Delsarte–Yudin and Cohn–Woo three-point bounds for 16 particles on the sphere S² with the Yukawa repulsion exp(−4r)/r

N = 16 classical particles lie on the unit sphere in ℝ³, and r is the chord between two. The energy E sums exp(−4r)/r over all 120 pairs, and E₀ is its minimum.

Bounds are rounded outwards (lower ones down, upper ones up). The percentages that pairs and triples leave or close come from the printed bounds, and shares of the slack are rounded so that they add up.

Write exp(−4r)/r as f(t), with t = x·y = 1 − r²/2. The zonal polynomials of S² are P₁ = t, P₂ = (3t² − 1)/2, P₃ = (5t³ − 3t)/2, P₄ = (35t⁴ − 30t² + 3)/8, P₅ = (63t⁵ − 70t³ + 15t)/8, P₆ = (231t⁶ − 315t⁴ + 105t² − 5)/16, … By the addition theorem, each structure factor S_k = 1 + (1/8) Σ_pairs P_k(t) is a sum of squares. For h = Σ c_k P_k,
E = 128 c₀ − 8 h(1) + Σ_pairs (f − h) + 8 Σ_(k≥1) c_k S_k,
so E₀ ≥ 128 c₀ − 8 h(1) if h ≤ f and c₁, c₂, … ≥ 0.

Where should h touch f? The uniform moments are ⟨t^j⟩ = 0, 1/3, 0, 1/5, 0, 1/7, … If S₁ to S_m vanished, a particle's 15 partners would have Σ t^j = 16⟨t^j⟩ − 1 = −1, 13/3, −1, 11/5, −1, 9/7, … up to j = m. Rule m, the Gauss or Radau quadrature for these sums, puts w partners at each root t of a polynomial. As f's derivatives are nonnegative, its Hermite interpolant there is an h ≤ f. Each has c_k ≥ 0, and proves E₀ ≥ 8 Σ w f. The last column is the rule's own 1 + Σ w P_(m+1)(t), which no real configuration can make negative. All entries are calculated from the unrounded t and w.
m | polynomial | t (w) | f(t) | lower bound | S_(m+1)
1 | 15t + 1 | −1/15 (15) | 0.001987 | 0.23 | −6.4
2 | (t + 1)(21t − 5) | −1 (3.69), 5/21 (11.31) | 0.0001677, 0.005809 | 0.530 | −6.3
3 | 18t² + 3t − 5 | −0.617 (7.27), 0.450 (7.73) | 0.0004180, 0.01438 | 0.914 | −3.6
4 | (t + 1)(25t² − 4t − 5) | −1 (1.56), −0.374 (7.29), 0.534 (6.15) | 0.0001677, 0.0007950, 0.02182 | 1.122 | −2.7
5 | 35t³ + 15t² − 15t − 3 | −0.823 (3.53), −0.181 (6.21), 0.575 (5.26) | 0.0002525, 0.001391, 0.02719 | 1.2208 | 0
The rule for m = 6 is the same. Rule 5 has S₇ = 5.6, S₈ = 1.3, S₉ = −1.5, S₁₀ = 0.96, S₁₁ = 0.23. Imposing S_k ≥ 0 up to k = 20 gives 1.2340.

For an explicit h of degree 5, round the nodes to −0.8, −0.8, −0.2, −0.2, 0.6, 0.6 (doubled where h is tangent). Calculated unrounded and shown to 6 decimals, f's divided differences are
order 0: 0.000267, 0.000267, 0.001314, 0.001314, 0.031237, 0.031237
order 1: 0.000636, 0.001746, 0.003941, 0.037404, 0.178745
order 2: 0.00185, 0.003658, 0.041829, 0.176676
order 3: 0.003013, 0.027265, 0.168559
order 4: 0.017323, 0.100924
order 5: 0.059715
h = 0.000267 + 0.000636(t + 0.8) + 0.00185(t + 0.8)² + 0.003013(t + 0.8)²(t + 0.2) + 0.017323(t + 0.8)²(t + 0.2)² + 0.059715(t + 0.8)²(t + 0.2)²(t − 0.6)
= 0.001871 + 0.002095t + 0.001954t² + 0.044825t³ + 0.100924t⁴ + 0.059715t⁵
= 0.022708 + 0.054582 P₁ + 0.058974 P₂ + 0.04447 P₃ + 0.023068 P₄ + 0.007583 P₅.
Here f − h = (t + 0.8)²(t + 0.2)²(t − 0.6)² f⁽⁶⁾(ξ)/720 ≥ 0, h(1) = 0.211385 and E₀ ≥ 1.215.

Could real particles follow rule 5? Call its shells A, B, C. The polynomials ℓ_a = Σ ℓ_ak P_k that are 1 on shell a and 0 on the others are 0.2554 − 0.4394 P₁ + 0.743 P₂, 0.2885 − 0.5099 P₁ − 1.3734 P₂, 0.4561 + 0.9493 P₁ + 0.6304 P₂. Sums of their products would be uniform averages, so a pair in shell c, at t, would carry 16 Σ ℓ_ak ℓ_bk P_k(t)/n_k − ℓ_a(1)δ_bc − ℓ_b(1)δ_ac triangles with the other sides a and b, where n_k = 1, 3, 5 counts harmonics. The table uses the unrounded t and ℓ, and takes each triangle on one of its sides.
ab on c | Gram determinant | count
AA on A | −2.145 | −0.011
AB on A | −0.632 | 0.107
AC on A | 0.094 | 2.431
BB on A | 0.203 | 3.303
BC on A | 0.131 | 2.801
CC on A | −0.884 | 0.029
BB on B | 0.89 | 1.549
BC on B | 0.641 | 1.786
CC on B | 0.185 | 1.885
CC on C | 0.388 | 2.017
The count is negative for AA on A. The count is positive, although a negative determinant forbids the triangle, for AB on A and CC on A.

For three distinct particles x, y, z let u = x·y, v = x·z, p = y·z − uv and q = (1 − u²)(1 − v²). The zonal polynomials of the azimuths about x become Q₀ = 1, Q₁ = p, Q₂ = 2p² − q, Q₃ = 4p³ − 3pq, Q₄ = 8p⁴ − 8p²q + q², Q₅ = 16p⁵ − 20p³q + 5pq², … Averaged over triples, M_k[i, j] = 14⟨u^i v^j Q_k⟩ + ⟨u^(i+j) (1 − u²)^k⟩ is positive semidefinite, by the same addition theorem, and the Gram determinant requires q ≥ p². A semidefinite program adds this up to total degree D, and interval arithmetic verifies its bound.
D | moments | nearest shells t (w) with w > 0.06, uncertified | lower bound | seconds
10 | 66 | …, −0.67 (0.9), −0.38 (1.1), −0.19 (3.9), 0.04 (1.5), 0.58 (5) | no gain | 0.5
12 | 101 | …, −0.36 (1.9), −0.13 (4), 0.01 (0.2), 0.16 (0.5), 0.58 (5) | 1.2353 | 0.5
14 | 146 | …, −0.2 (3), −0.04 (1.9), 0.39 (0.5), 0.58 (4), 0.64 (0.7) | 1.2446 | 1.8
16 | 203 | …, −0.18 (3), −0.04 (1.8), 0.42 (0.9), 0.59 (4.1), 0.66 (0.3) | 1.2505 | 6.5

The best of 1000 numerical descents has, numerically, the point group T, 2 kinds of site (12 + 4) and the Delaunay coordinations 5 (×12), 6 (×4). Its pairs lie at t = −0.862 (×12), −0.857 (×6), −0.800 (×6), −0.447 (×12), −1/3 (×6), −0.189 (×12), −0.129 (×12), −0.040 (×12), 0.497 (×12), 0.554 (×12), 0.616 (×12), 0.657 (×6), where f = 0.0002300, 0.0002329, 0.0002664, 0.0006524, 0.0008917, 0.001359, 0.001632, 0.002165, 0.01808, 0.02419, 0.03417, 0.04405 (at the unrounded t). Its verified energy gives 1.2505 ≤ E₀ ≤ 1.2624. Pairs alone leave 2.2% of the upper bound. Triples close 0% of that at D = 10, 4.6% at D = 12, 37.3% at D = 14 and 58.1% at D = 16, leaving 0.94%.

At D = 14 the gain over pairs (uncertified) falls to 94% without q ≥ p², 90% without M₀, under 1% without M₁, 32% without M₂, 18% without M₃, 64% without M₄ and 34% without M₅. These tests don't cover the other constraints. At D = 16, S₁ to S₉ are 0.00090, 0.0017, 0.0024, 0.0026, 0.0053, 0.68, 4.3, 1.1, 0.16 in the relaxed optimum and 0, 0, 0.022, 0.0054, 0, 0.65, 4.4, 0.93, 0.17 in the trial. On the trial, the certificate's slack comes from penalized triangles (42%), M₃ (15%), M₄ (14%), M₁ (14%), M₀ (6%) and smaller terms (9%). No pair's slack can exceed the gap, so interval bounds on it show that a ground state has every r ≥ 0.52.